Ground-state bootstrap of a soft mode with three components

On the whole of ℝ³, with ħ = 1, H = ½(p_x² + p_y² + p_z²) + V and
  V = (x² + y² + z²) + 0.5(x² + y² + z²)² + 0.5(x²y² + x²z² + y²z²) − 0.5x − 0.5xyz.
Bound the ground energy E₀ on both sides.

Bounds, including derived ones, are rounded outwards (lower ones down, upper ones up). Widths, growth factors and percentages come from the printed numbers, and keep two significant digits.

Expanded, V = 0.5x⁴ + 1.5x²y² + 1.5x²z² + 0.5y⁴ + 1.5y²z² + 0.5z⁴ − 0.5xyz + x² + y² + z² − 0.5x. The ground state is invariant under (y, z) → (−y, −z) and (y, z) → (z, y). The partial derivatives of V are
  V_x = 2x³ + 3xy² + 3xz² − 0.5yz + 2x − 0.5
  V_y = 3x²y + 2y³ + 3yz² − 0.5xz + 2y
  V_z = 3x²z + 3y²z + 2z³ − 0.5xy + 2z
Stationarity, ⟨[H, O]⟩ = 0, gives
  O = xp_x: ⟨p_x²⟩ = 2⟨x⁴⟩ + 3⟨x²y²⟩ + 3⟨x²z²⟩ − 0.5⟨xyz⟩ + 2⟨x²⟩ − 0.5⟨x⟩
  O = yp_y: ⟨p_y²⟩ = 3⟨x²y²⟩ + 2⟨y⁴⟩ + 3⟨y²z²⟩ − 0.5⟨xyz⟩ + 2⟨y²⟩
  O = p_x: 2⟨x³⟩ + 3⟨xy²⟩ + 3⟨xz²⟩ − 0.5⟨yz⟩ + 2⟨x⟩ − 0.5 = 0
So E₀ = ⟨ε⟩, with ε = 1.5x⁴ + 4.5x²y² + 4.5x²z² + 1.5y⁴ + 4.5y²z² + 1.5z⁴ − 1.25xyz + 2x² + 2y² + 2z² − 0.75x.

Every state has ⟨O†O⟩ ≥ 0, and the ground state also has ⟨O†[H, O]⟩ ≥ 0, as O cannot lower its energy. For O = ∂_x + W, with a polynomial W, these are ⟨P⟩ ≥ 0 and ⟨N⟩ ≥ 0, where
  P = xV_x + W² − W_x, N = ½V_xx − 2WV_x + 0.5|∇W|², and likewise in the other variables.

From below:
  O = ∂_x − 0.3 + 1.9x + 0.1x² + 0.1y² − 0.1yz + 0.1z²: P₁ = 2.01x⁴ + 3.02x²y² − 0.02x²yz + 3.02x²z² + 0.01y⁴ − 0.02y³z + 0.03y²z² − 0.02yz³ + 0.01z⁴ + 0.38x³ + 0.38xy² − 0.88xyz + 0.38xz² + 5.55x² − 0.06y² + 0.06yz − 0.06z² − 1.84x − 1.81
  O = ∂_y + 1.9y − 0.1xz: P₂ = 3x²y² + 0.01x²z² + 2y⁴ + 3y²z² − 0.88xyz + 5.61y² − 1.9
  O = ∂_z + 1.9z − 0.1xy: P₃ = 0.01x²y² + 3x²z² + 3y²z² + 2z⁴ − 0.88xyz + 5.61z² − 1.9
  ε − 0.5P₁ − 0.5P₂ − 0.5P₃ = 0.495x⁴ + 1.485x²y² + 0.01x²yz + 1.485x²z² + 0.495y⁴ + 0.01y³z + 1.485y²z² + 0.01yz³ + 0.495z⁴ − 0.19x³ − 0.19xy² + 0.07xyz − 0.19xz² − 0.775x² − 0.775y² − 0.03yz − 0.775z² + 0.17x + 2.805
This equals 2.46 + Σ vᵀGv, where the positive pivots of G's Gaussian elimination show that it is a sum of squares:
  v = (z², yz, y², x², x, 1), G = [0.495, 0.005, 0.45, 0.4725, −0.095, −0.3875; 0.005, 0.585, 0.005, 0.055, 0.035, −0.015; 0.45, 0.005, 0.495, 0.4725, −0.095, −0.3875; 0.4725, 0.055, 0.4725, 0.495, −0.095, −0.4; −0.095, 0.035, −0.095, −0.095, 0.025, 0.085; −0.3875, −0.015, −0.3875, −0.4, 0.085, 0.345], pivots ≈ 0.50, 0.58, 0.086, 0.018, 0.0032, 0.0090
  v = (xz, xy), G = [0.54, −0.05; −0.05, 0.54], pivots ≈ 0.54, 0.54
Hence E₀ ≥ 2.46.

From above:
  O = ∂_x + 2.4x: N₄ = −9.6x⁴ − 14.4x²y² − 14.4x²z² + 2.4xyz − 6.6x² + 1.5y² + 1.5z² + 2.4x + 3.88
  O = ∂_y + 2.4y: N₅ = −14.4x²y² − 9.6y⁴ − 14.4y²z² + 2.4xyz + 1.5x² − 6.6y² + 1.5z² + 3.88
  O = ∂_z + 2.4z: N₆ = −14.4x²z² − 14.4y²z² − 9.6z⁴ + 2.4xyz + 1.5x² + 1.5y² − 6.6z² + 3.88
  −ε − 0.22N₄ − 0.22N₅ − 0.22N₆ − 0.06V_x = 0.612x⁴ + 1.836x²y² + 1.836x²z² + 0.612y⁴ + 1.836y²z² + 0.612z⁴ − 0.12x³ − 0.18xy² − 0.334xyz − 0.18xz² − 1.208x² − 1.208y² + 0.03yz − 1.208z² + 0.102x − 2.5308
This equals −3.16 + Σ vᵀGv:
  v = (z², yz, y², x², x, 1), G = [0.612, 0, 0.603, 0.6035, −0.0512, −0.61235; 0, 0.63, 0, 0.036, −0.0486, 0.00715; 0.603, 0, 0.612, 0.6035, −0.0512, −0.61235; 0.6035, 0.036, 0.6035, 0.612, −0.06, −0.612; −0.0512, −0.0486, −0.0512, −0.06, 0.016, 0.051; −0.61235, 0.00715, −0.61235, −0.612, 0.051, 0.6292], pivots ≈ 0.61, 0.63, 0.018, 0.010, 0.0041, 0.0087
  v = (xz, xy, z, y), G = [0.629, −0.036, −0.0388, −0.0592; −0.036, 0.629, −0.0592, −0.0388; −0.0388, −0.0592, 0.0167, 0.00785; −0.0592, −0.0388, 0.00785, 0.0167], pivots ≈ 0.63, 0.63, 0.0083, 0.0083
Hence E₀ ≤ 3.16.

Give weight 1 to x, y and z and weight 2 to each momentum. Both conditions, for all O up to a total weight, and stationarity, for products of two such O, form a semidefinite program in the moments. Its least and greatest ⟨H⟩ bound E₀, and its duals are checked exactly. The width between the bounds is relative to the zero-point energy, E₀ − min V ≈ 2.82.

constraints | free moments | lower | upper | width | seconds
⟨V⟩ with position moments only | 13 | −0.0608 | none | — | 0.03
weight 2, without ⟨O†[H, O]⟩ ≥ 0 | 12 | 2.50 | none | — | 0.04
weight 2 (13 operators) | 17 | 2.50 | 3.13 | 0.22 | 0.07
weight 3 (32 operators) | 45 | 2.7565 | 2.775 | 0.0066 | 0.2
weight 4 (71 operators) | 85 | 2.7575793 | 2.75771 | 4.6×10⁻⁵ | 1
weight 5 (140 operators) | 165 | 2.75758270 | 2.75758275 | 1.8×10⁻⁸ | 11

Trial states give E₀ ≤ 2.7651 (Hartree product) and E₀ ≤ 2.75758271 (24 oscillator states a variable). The bootstrap's upper bound passes the first at weight 4.

With constraints left out at weight 4, each bound's distance from the opposite end of the best interval, [2.75758270, 2.75758271], grows by the factor in brackets:

restriction | lower | upper
momenta appear in no product | 2.7527 (×1400) | 3.09 (×2600)
⟨O†[H, O]⟩ ≥ 0 only to weight 3, stationarity kept | 2.75661 (×290) | 2.775 (×140)
⟨O†O⟩ only to weight 3 | 2.75679 (×230) | 2.7604 (×22)
no O of weight 4 acts on x | 2.75726 (×95) | 2.7671 (×75)
no O of weight 4 acts on y or z | 2.75680 (×230) | 2.773 (×120)

The same constraints bound other means. The further columns are uncertified.

mean of | certified at weight 4 | a loose optimum at weight 2, without ⟨O†[H, O]⟩ ≥ 0 | Hartree product state
x | [0.10777, 0.10783] | 0.097 | 0.11
x² | [0.24271, 0.24280] | 0.27 | 0.24
y² | [0.23167, 0.23176] | 0.26 | 0.23
x²y² | [0.05309, 0.05318] | 0.0025 | 0.055
yz | [0.000977, 0.001057] | 0.0017 | 0 within 10⁻⁴
x⁴ | [0.16956, 0.16972] | 0.22 | 0.17
p_x² | [1.08880, 1.08898] | 0.95 | 1.09

The covariance of x² and y² is in [−0.00319, −0.00304], so they are anticorrelated. A Gaussian with variances 0.23, 0.23 and 0.23, centred at (0.1, 0, 0), gives E₀ ≤ 2.7704, above the best upper bound by 0.45% of the zero-point energy. The harmonic approximation min V + ½Σω, with min V ≈ −0.061 and ω ≈ 1.43, 1.51, 1.53, gives 2.174, which is provably too low.